BC¹⁰⁺ at a bond length of 1, lowest δ state: finding a lower bound with a short, complete proof

An electron moves around two fixed nuclei on the z axis: A, of charge 6, at z = −0.5, and B, of charge 5, at z = 0.5. Its distances are a from A and b from B. E is the lowest level with angular momentum 2 about the z axis. In atomic units, without the constant Coulomb energy between A and B,
  H = −∇²/2 + V, with V = −6/a − 5/b.
A large variational calculation gives a computed E, which guides the searches but is not used in the proofs. The task is to prove a lower bound without a basis set, and to find an upper bound.

The configurations are |a − b| ≤ 1 ≤ a + b. Let c = (a² + b² − 1)/(2ab), the cosine of the angle between the directions to A and B. The lowest state is unique and has no nodes beyond those that its symmetry forces, so it is χ times a function of a and b, where χ = (x + iy)². As ∇²χ = 0, ∇²(χf) = χΔf, where Δf = ∇²f + 2∇χ·∇f/χ. Then
  |∇a|² = 1, |∇b|² = 1, ∇a·∇b = c, Δa = 6/a, Δb = 6/b.

The local energy of φ = χ exp(−S) is
  W = Hφ/φ = V + ΔS/2 − |∇S|²/2.
For any state ψ of this form, integration by parts gives ⟨ψ|H − W|ψ⟩ = ∫|∇ψ − ψ∇φ/φ|²/2 ≥ 0, so E ≥ inf W (Barta's inequality). Here S must be finite inside the region. It may have cusps, but no kink across a surface, which would add a delta function to W. To be checked by hand, the proof must be short, so allow at most 20 terms in the numerator of W minus a constant, as one fraction in a and b. Limits are for ε → 0⁺. Proved bounds are rounded outwards, the window comes from the printed bounds, and its percentage is rounded up.

A beam search adds simple terms to S one at a time, within that limit, with constants sized from the variational calculation. At each step it keeps up to three forms of S, judged by their gap to the computed E and the length of the numerator, and in all it tries about 30. The steps below retrace the winning form, and show in hindsight that all but the last fall short of the final bound. Each new term is compared with others that are picked afterwards, from those that do clearly worse, or from the best few of those that are too long for the search.

Start with S = αa + βb, for which
  W = 3(α − 2)/a + (3β − 5)/b − α²/2 − β²/2 − αβc.
A search over simple configurations finds a few that bound inf W from above.
  At a = 1 + ε, b = ε (at B), εW tends to C₁ = 3β − 5, which must not be negative.
  At a = 1, b = 2 (on the axis, on the side of A), W is W₁ = −α²/2 − αβ − β²/2 + 3α + 3β/2 − 17/2.
So inf W ≤ W₁ + C₁/2 = −α²/2 − αβ − β²/2 + 3α + 3β − 11 = −13/2 − (α + β − 3)²/2. Whatever the coefficients, that is at most −6.5.

Some candidates for a term γf, with all the coefficients optimized (computed):
  f | terms in the numerator | best γ | inf W
  (a − b)² | 15 | −0.21 | −5.55
  (a − b)⁴ | 37 | −0.22 | −5.75
  ab/(a + b) | 20 | 2.2 | −5.71
  ln(1 + ab) | 20 | 1.3 | −6.03
  ln(3 − a + b) | 15 | 4.4 | −5.58
The winning form has f = (a − b)², for which Δf = 28 − 12a/b − 12b/a − 4c, so that S = αa + βb + γ(a − b)².
The optimum has α ≈ 1.74, β ≈ 1.37 and γ ≈ −0.205, and gives inf W ≈ −5.545. To leave room to round the coefficients, aim for E ≥ −5.55. No short proof of that is found, so settle for E ≥ −5.57. The best bound proved along the way is E ≥ −5.55, with S = 87a/50 + 137b/100 − 41(a − b)²/200, but its proof is not short enough to check by hand.

Round the coefficients to fractions one at a time, optimizing the rest again. Repeat with larger denominators, and keep the shortest proof found. With S = 7a/4 + 11b/8 − (a − b)²/5,
  ∂S/∂a = 7/4 − 2(a − b)/5
  ∂S/∂b = 11/8 + 2(a − b)/5
  ΔS = 21/(2a) + 33/(4b) − 28/5 + 12a/(5b) + 12b/(5a) + 4c/5
Multiply W + 5.57 by D = 3200ab, which is positive, one part at a time:
  D(V + 5.57) = −16000a − 19200b + 17824ab
  DΔS/2 = −640 + 13200a + 16800b + 4480a² − 8960ab + 4480b²
  D|∇S|²/2 = 4ab(35 − 8a + 8b)² + 2(35 − 8a + 8b)(55 + 16a − 16b)(−1 + a² + b²) + ab(55 + 16a − 16b)²
    = −3850 − 240a + 240b + 4106a² + 7413ab + 4106b² + 240a³ − 720a²b + 720ab² − 240b³ − 256a⁴ + 1024a³b − 1536a²b² + 1024ab³ − 256b⁴
  N = D(W + 5.57) = 3210 − 2560a − 2640b + 374a² + 1451ab + 374b² − 240a³ + 720a²b − 720ab² + 240b³ + 256a⁴ − 1024a³b + 1536a²b² − 1024ab³ + 256b⁴
Put a = 1 − v + w and b = v + w, with 0 ≤ v ≤ 1 and w ≥ 0. Then
  N = 1040 + 15v − 3001w + 2561v² + 2199w² − 6272v³ + 4096v⁴ = 300v²(2 − 3v)² + 140(2 − 3w)² + 19(5 − 7w)² + 1336v²(1 − v)² + 5 + 15v + 9w + 25v² + 8w² + 60v⁴
In the final forms, every term is a product of squares and of factors that are nonnegative in the allowed ranges, so W ≥ −5.57 everywhere, and E ≥ −5.57.

For an upper bound, try ψ = χP exp(−S), with S = α(a + b) and P a polynomial. With the parameters optimized (computed), a constant polynomial gives −5.4592.
For one more term in it, 13 candidates are tried. The best, and a few of those that do clearly worse, would give:
  a³: −5.4616
  a²: −5.4644
  (a − b)⁴: −5.4636
  b: −5.4700
Keep b.

Take S = 5(a + b)/3 and P = 3 + b. By the variational principle E ≤ ⟨WP² + |∇P|²/2⟩/⟨P²⟩, where ⟨X⟩ is the mean of X with weight |χ|² exp(−2S). Here
  W = V + ΔS/2 − |∇S|²/2 = −1/a − 25(1 + c)/9
  P² = 9 + 6b + b²
  |∇P|²/2 = 1/2
Put a = 0.5(λ + μ) and b = 0.5(λ − μ). The volume element times |χ|² is proportional to (1 − μ²)²(λ² − 1)²(λ² − μ²), with μ from −1 to 1 and λ from 1 to ∞. Every integrand is then a polynomial times exp(−kλ), and the integrals Aₙ of λⁿ exp(−kλ) obey Aₙ = A₀ + nAₙ₋₁/k. This gives ⟨1/a⟩ ≈ 0.9057, ⟨b/a⟩ ≈ 1.062, ⟨b²/a⟩ ≈ 1.373, ⟨b⟩ ≈ 1.244, ⟨c⟩ ≈ 0.6302, ⟨b²⟩ ≈ 1.719, ⟨bc⟩ ≈ 0.8559 and ⟨b²c⟩ ≈ 1.267.
With the exact means, ⟨P²⟩ ≈ 18.1833 and ⟨WP² + |∇P|²/2⟩ ≈ −99.4425, which proves E ≤ −5.4688.

Together, −5.57 ≤ E ≤ −5.4688, a window of 0.1012. The continuum for this symmetry starts at 0, so the state is bound, and the window is at most 1.9% of its binding energy.